A one-dimensional cluster A₂BC with contact forces

The real line holds two bosons A of mass 9, one particle B of mass 3 and one particle C of mass 1. H = Σpᵢ²/2mᵢ + Σgᵢⱼδ(xᵢ − xⱼ) over six pairs (ħ = 1), where g(AA) = −2, g(AB) = −3, g(AC) = −2 and g(BC) = 2. Is A₂BC stable, and where is the bottom E of its spectrum?

Decimal bounds, including those on the margin of stability, are rounded outwards (lower ones down, upper ones up). Percentages come from the printed bounds.

A pair of reduced mass μ has the cusp exp(−κ|x|), with κ = −μg: κ(AA) = 2 × 9/2 = 9, κ(AB) = 3 × 9/4 = 27/4, κ(AC) = 2 × 9/10 = 9/5 and κ(BC) = −2 × 3/4 = −3/2. So A₂ is bound at −½ × 9 × 2 = −9, AB is bound at −½ × 27/4 × 3 = −81/8 and AC is bound at −½ × 9/5 × 2 = −9/5.

Hall–Post: the internal kinetic energy is the sum of the pairs' relative ones with weights (mᵢ + mⱼ)/22, and each weight divides that pair's energy. Dropping the BC repulsion leaves E ≥ −9/(9/11) − 2 × (81/8)/(6/11) − 2 × (9/5)/(5/11) = −11209/200 = −56.0450.

Barta: E is at least the least Hψ/ψ of any positive ψ. The product ψ of the six cusps cancels every δ, and decays in each gap at the rate a = Σκ of the pairs spanning it. With vᵢ = −∂ᵢ ln ψ/mᵢ, the six orderings up to reflection have
ordering | a | v | Hψ/ψ = −Σ½mv² | probability, rounded to sum to 1
AABC | 351/20, 171/10, 21/10 | −39/20, 1/20, 5, 21/10 | −13689/800 − 9/800 − 75/2 − 441/200 = −22731/400 | 0.2432
AACB | 351/20, 171/10, 12 | −39/20, 1/20, 51/10, 4 | −13689/800 − 9/800 − 2601/200 − 24 = −21651/400 | 0.0425
ABAC | 351/20, 321/20, 21/10 | −39/20, 1/2, 31/20, 21/10 | −13689/800 − 3/8 − 8649/800 − 441/200 = −12201/400 | 0.2591
ABCA | 351/20, 321/20, 351/20 | −39/20, 1/2, −3/2, 39/20 | −13689/800 − 3/8 − 9/8 − 13689/800 = −14289/400 | 0.0310
ACAB | 351/20, 321/20, 12 | −39/20, 3/2, 9/20, 4 | −13689/800 − 9/8 − 729/800 − 24 = −17259/400 | 0.0453
BAAC | 12, 321/20, 21/10 | −4, −9/20, 31/20, 21/10 | −24 − 729/800 − 8649/800 − 441/200 = −15171/400 | 0.3789
The least value, in AABC, proves E ≥ −22731/400 = −56.8275. The probabilities go as 1/Πa, and averaging with their unrounded values gives E ≤ −41.4572.

The v need not be a gradient. Squaring ∂ᵢ + mᵢvᵢ proves E ≥ −max Σ½mv² whenever the separation speeds of two neighbours, before and after their exchange, add up to at least −2g: 4 for AA, 6 for AB, 4 for AC and −4 for BC. The optimum rounds to this, with v reversed and negated in mirror images.
ordering | v | Σ½mv²
AABC | −1.79, 0.21, 4.19, 1.69 | 42.3791
AACB | −1.81, 0.19, 4.77, 3.27 | 42.3207
ABAC | −2.21, −0.06, 1.96, 2.41 | 42.1751
ABCA | −2.14, 0.57, −1.43, 2.12 | 42.3428
ACAB | −1.99, 1.15, 0.57, 3.86 | 42.29315
BAAC | −4.27, −0.42, 1.58, 2.44 | 42.35375
In BAAC, for instance, BA has 3.85 + 2.15 = 6 with ABAC, AA has 2 × 2 = 4 and AC has 0.86 + 3.14 = 4 with BACA. Hence E ≥ −42.3791.

For an upper bound, let the rate in a gap depend freely on the two groups that it separates: a = 17.8 for A–ABC, 12.2 for B–A₂C, 2.2 for C–A₂B, 15.6 for A₂–BC and 17.2 for AB–AC.
ordering | probability | v | Σ½mv² | contacts Σga
AABC | 0.2713 | −89/45, 11/45, 67/15, 2.2 | 50.22 | −35.6 − 46.8 + 4.4 = −78
AACB | 0.0489 | −89/45, 11/45, 3.4, 61/15 | 48.46 | −35.6 − 31.2 + 24.4 = −42.4
ABAC | 0.2460 | −89/45, 0.2, 5/3, 2.2 | 32.58 | −53.4 − 51.6 − 4.4 = −109.4
ABCA | 0.0304 | −89/45, 0.2, −0.6, 89/45 | 35.44 | −53.4 + 34.4 − 35.6 = −54.6
ACAB | 0.0444 | −89/45, 0.6, 5/9, 61/15 | 43.98 | −35.6 − 34.4 − 36.6 = −106.6
BAAC | 0.3590 | −61/15, −5/9, 5/3, 2.2 | 41.12 | −36.6 − 34.4 − 4.4 = −75.4
The unrounded entries give E ≤ −41.8093, and sums of 3, 8 and 24 such functions, with identical particles told apart and then symmetrized, give −41.8908, −41.9819 and −42.0106 (1.1 s).

Against E ≤ −42.0106, relative gaps are 33% for Hall–Post, 35% for Barta and 0.73% for the unrounded v, whose bound is −42.3174 (10 ms). Dropping the BC repulsion lowers that to −46.534. Uncertified, the optimum's multipliers (and the trial state) give probability 0.342 (0.347) to BAAC, 0.310 (0.288) to AABC and 0.220 (0.240) to ABAC, the trial state's three likeliest orderings, while ⟨δ⟩ is 11.56 (11.78) for AA, 9.34 (9.21) for AB, 2.14 (2.13) for AC and 1.54 (1.64) for BC.

The same bound on the fragments gives thresholds of at least −39.8251 for C + A₂B, at least −15.4492 for B + A₂C, −477/40 for AB + AC, at least −10.2612 for A + ABC and −9 for A₂ + BC. So A₂BC is stable, by at least 2.1855, or about 5.2% of |E|.